Lowest level of a hexomino with free and attractive walls

· A B C
D E F ·

In the union of these 6 unit squares, a particle has the energy ∫|∇ψ|² + ∮αψ², so that ∂ψ/∂n + αψ = 0 on the boundary. Here α = −0.5 along the top of ABC and the right of C; and α = 0 (free, or Neumann) on every other wall. Bound the lowest eigenvalue λ, in the continuum. How does λ respond to a change of one wall?

Bounds are rounded outwards (lower ones down, upper ones up). Gaps come from the printed bounds.

A constant ψ gives λ ≤ (−0.5×4)/6 = −1/3. Along a straight run of squares, the energy per unit probability is at least the lowest level of an interval with the same length and end coefficients.

direction | runs | length | α at the ends | level ≥
along x | ABC | 3 | −0.5, 0 | −0.293
along x | DEF | 3 | 0, 0 | 0
along y | AE, BF | 2 | −0.5, 0 | −0.360
along y | C | 1 | −0.5, 0 | −0.596
along y | D | 1 | 0, 0 | 0

No square's two runs are cheaper than C's, so slicing gives λ ≥ −0.889.

From above, try a piecewise bilinear ψ with these corner values:

 ·  6  7 12 20
 2  3  4  7 16
 2  2  3  4  ·

Summed over A to F, ∫|∇ψ|² = (60 + 196 + 556 + 4 + 12 + 52)/6 = 440/3 and ∫ψ² = (930 + 2122 + 7084 + 184 + 330 + 754)/36 = 2851/9. The integral of ψ² is 2164/3 where α = −0.5. So λ ≤ −1926/2851 ≤ −0.6755.

Hersch's method gives each shared edge its own number p, and adds p∫ψ² over that edge to the energy on one side and −p∫ψ² on the other, which changes nothing in total. Each square then separates into intervals with these Robin coefficients at their ends (α at walls), and λ is at least the lowest square's level. The table gives each interval's two coefficients and its ground state, with rounded constants and coordinates measured within the square, and adds up the exact levels, each rounded down.

square | x ends: ground state | y ends: ground state | level ≥
A | (0, −0.45): cosh(0.725x) | (0.58, −0.5): sinh(0.452y + 1.0) | −0.527 − 0.205 = −0.732
B | (0.45, −0.71): cosh(0.795x + 0.64) | (0.8, −0.5): sinh(0.302y + 0.40) | −0.633 − 0.091 = −0.724
C | (0.71, −0.5): sinh(0.368x + 0.57) | (0, −0.5): cosh(0.772y) | −0.136 − 0.596 = −0.732
D | (0, −0.59): cosh(0.852x) | (0, 0): 1 | −0.727
E | (0.59, −0.38): sinh(0.115x + 0.20) | (0, −0.58): cosh(0.843y) | −0.014 − 0.712 = −0.726
F | (0.38, 0): cos(0.580(1−x)) | (0, −0.8): cosh(1.03y) | 0.336 − 1.066 = −0.730

Hence λ ≥ −0.732, set by A and C. Subdividing tightens this. Each row below uses the optimal p on its grid for the lower bound, and Rayleigh–Ritz with piecewise biquadratic functions for the upper one. Graded parts grow as 1:3:5:… from both ends.

parts per side | numbers p | functions | lower | upper | gap/(−upper) | time
1 | 6 | 37 | −0.730 | −0.714 | 2.2% | 8 ms
2 equal | 36 | 121 | −0.7233 | −0.7163 | 0.98% | 10 ms
4 graded | 168 | 433 | −0.7194 | −0.7174 | 0.28% | 20 ms
8 graded | 720 | 1633 | −0.71818 | −0.71766 | 0.072% | 70 ms
16 graded | 2976 | 6337 | −0.71784 | −0.71770 | 0.020% | 0.3 s

With a single wall changed, the same two methods give these enclosures of λ, for seven of the eight walls.

wall | α | lower | upper
right of C | −0.5 → 0 | −0.3933 | −0.3931
top of ABC | −0.5 → 0 | −0.1949 | −0.1947
top of D | 0 → ∞ | −0.6955 | −0.6934
left of D | 0 → ∞ | −0.7094 | −0.7091
left of A | 0 → ∞ | −0.6503 | −0.6495
bottom of C | 0 → ∞ | −0.0871 | −0.0772
bottom of DEF | 0 → ∞ | −0.6466 | −0.6461